Bottom of the lowest band, from local energies, in an orthorhombic lattice with space group Pnc2

A particle in the infinite continuum has H = −∇² + V, where

V = −2 C₁ − 1.5 C₂ + 1.5 C₃ − C₄
C₁ = cos x
C₂ = cos y cos z
C₃ = sin 2z
C₄ = sin x sin y

The coordinates are the phases bᵢ·r of the cell's reciprocal basis, so ∇² = ∂x² + 1.5∂y² + 0.5∂z², with energies in units of ħ²b₁²/2m. Reciprocal vectors G = (h, j, l) have integer entries, and |G|² = h² + 1.5j² + 0.5l². Bound the least energy E₀, which is measured from V's mean.

Bounds are rounded outwards (lower ones down, upper ones up). Percentages come from the printed numbers.

Term by term V ≥ −(2×1 + 1.5×1 + 1.5×1 + 1×1) = −6, and subdividing the cell proves V ≥ v = −4.65. To improve on E₀ ≥ −4.65, write H = (∇ + ∇S)†·(∇ + ∇S) + ε, with S real and periodic. Here ε = V + ∇²S − |∇S|² is the local energy of exp(−S). The first term is nonnegative and annihilates exp(−S), so min ε ≤ E₀ ≤ max ε (Barta).

Build S from C₁, C₂, C₃ and C₄. Each symmetrized wave C below has −∇²C = tC, so its coefficient in ∇Cᵢ·∇Cⱼ is that in CᵢCⱼ times (tᵢ + tⱼ − t)/2.

wave | t | size at most
C₁ | 1 | 1
C₂ | 2 | 1
C₃ | 2 | 1
C₄ | 2.5 | 1
C₅ = cos y sin z | 2 | 1
C₆ = cos 2z | 2 | 1
C₇ = cos x cos y cos z | 3 | 1
C₈ = cos x sin 2z | 3 | 1
C₉ = cos 2x | 4 | 1
C₁₀ = sin x sin y sin 2z | 4.5 | 1
C₁₁ = sin 2x sin y | 5.5 | 1
C₁₂ = cos 2y | 6 | 1
C₁₃ = cos y sin 3z | 6 | 1
C₁₄ = sin x sin 2y cos z | 7.5 | 1
C₁₅ = cos 2y cos 2z | 8 | 1
C₁₆ = cos 4z | 8 | 1
C₁₇ = cos 2x cos 2y | 10 | 1

C₁² = 1/2 + (1/2) C₉, so |∇C₁|² = 1/2 − (1/2) C₉
C₁C₂ = C₇, so ∇C₁·∇C₂ = 0
C₁C₃ = C₈, so ∇C₁·∇C₃ = 0
C₁C₄ = (1/2) C₁₁, so ∇C₁·∇C₄ = −(1/2) C₁₁
C₂² = 1/4 + (1/4) C₆ + (1/4) C₁₂ + (1/4) C₁₅, so |∇C₂|² = 1/2 + (1/4) C₆ − (1/4) C₁₂ − (1/2) C₁₅
C₂C₃ = (1/2) C₅ + (1/2) C₁₃, so ∇C₂·∇C₃ = (1/2) C₅ − (1/2) C₁₃
C₂C₄ = (1/2) C₁₄, so ∇C₂·∇C₄ = −(3/4) C₁₄
C₃² = 1/2 − (1/2) C₁₆, so |∇C₃|² = 1 + C₁₆
C₃C₄ = C₁₀, so ∇C₃·∇C₄ = 0
C₄² = 1/4 − (1/4) C₉ − (1/4) C₁₂ + (1/4) C₁₇, so |∇C₄|² = 5/8 − (1/8) C₉ + (1/8) C₁₂ − (5/8) C₁₇

For S = s₁C₁ + s₂C₂ + s₃C₃ + s₄C₄, ε has mean −0.5 s₁² − 0.5 s₂² − s₃² − 0.625 s₄², and its terms include C₁ times −2 − s₁, C₂ times −1.5 − 2 s₂, C₃ times 1.5 − 2 s₃ and C₄ times −1 − 2.5 s₄.

The coefficients −2, −0.75, 0.75 and −0.4 would make ∇²S cancel V. Tuned for a term-by-term estimate, S = −0.3 C₁ − 0.28 C₂ + 0.36 C₃ − 0.4 C₄ gives
ε = −0.3138 − 1.7 C₁ − 0.94 C₂ + 0.78 C₃ + 0.1008 C₅ − 0.0196 C₆ + 0.065 C₉ + 0.12 C₁₁ − 0.0004 C₁₂ − 0.1008 C₁₃ + 0.168 C₁₄ + 0.0392 C₁₅ − 0.1296 C₁₆ + 0.1 C₁₇.
The waves add up to at most 4.264 in size, so E₀ ≥ −4.58.

Tuned for the true minimum, S = −0.84 C₁ − 0.41 C₂ + 0.45 C₃ − 0.22 C₄ gives
ε = −0.6696 − 1.16 C₁ − 0.68 C₂ + 0.6 C₃ − 0.45 C₄ + 0.1845 C₅ − 0.042025 C₆ + 0.35885 C₉ + 0.1848 C₁₁ + 0.035975 C₁₂ − 0.1845 C₁₃ + 0.1353 C₁₄ + 0.08405 C₁₅ − 0.2025 C₁₆ + 0.03025 C₁₇.
Subdivision proves −2.42 ≤ ε ≤ 2.3 everywhere.

Since min ε is concave in S, it can be maximized numerically, and then proved by subdivision. The listed waves join S in order of their terms' sizes in the last ε above. The shortfall is measured from the upper end of −1.8646 ≤ E₀ ≤ −1.8645, which Ritz's method and a Schur complement give in 523 fully symmetric functions (the ground state is positive, so it has that symmetry).

waves in S | rounded coefficients of C₁, C₂, C₃, C₄ | E₀ ≥ | relative shortfall | time
C₁, C₂, C₃ and C₄ | −0.84, −0.40, 0.45, −0.22 | −2.42 | 30% | 0.1 s
+ C₉, C₁₆ | −1.1, −0.46, 0.59, −0.23 | −2.23 | 20% | 0.2 s
+ C₅, C₁₁, C₁₃ | −1.1, −0.52, 0.57, −0.25 | −2.12 | 14% | 0.5 s
+ C₆, C₇, C₈, C₁₀, C₁₂, C₁₄, C₁₅, C₁₇ | −1.1, −0.58, 0.56, −0.29 | −2.02 | 8.3% | 3.3 s
+ 17 more from the previous row's ε | −1.2, −0.63, 0.61, −0.31 | −1.939 | 4.0% | 1.4 s

The dual of the first row minimizes the energy over densities subject only to the uncertainty relation ⟨−∇²⟩ ≥ (1/4) ⟨C₁⟩²/⟨1/2 − (1/2) C₉⟩ and those for other mixtures of C₁, C₂, C₃ and C₄. These means are uncertified:

mean of | relaxed density | ground state
C₁ | 0.74 | 0.73
C₂ | 0.42 | 0.34
C₃ | −0.70 | −0.55
C₄ | 0.072 | 0.085
−∇² | 0.82 | 1.0

Second-order perturbation theory gives −2²×(1/2)/1 − 1.5²×(1/4)/2 − 1.5²×(1/2)/2 − 1²×(1/4)/2.5 ≈ −2.944, which is provably too low, by about 58% of |E₀|.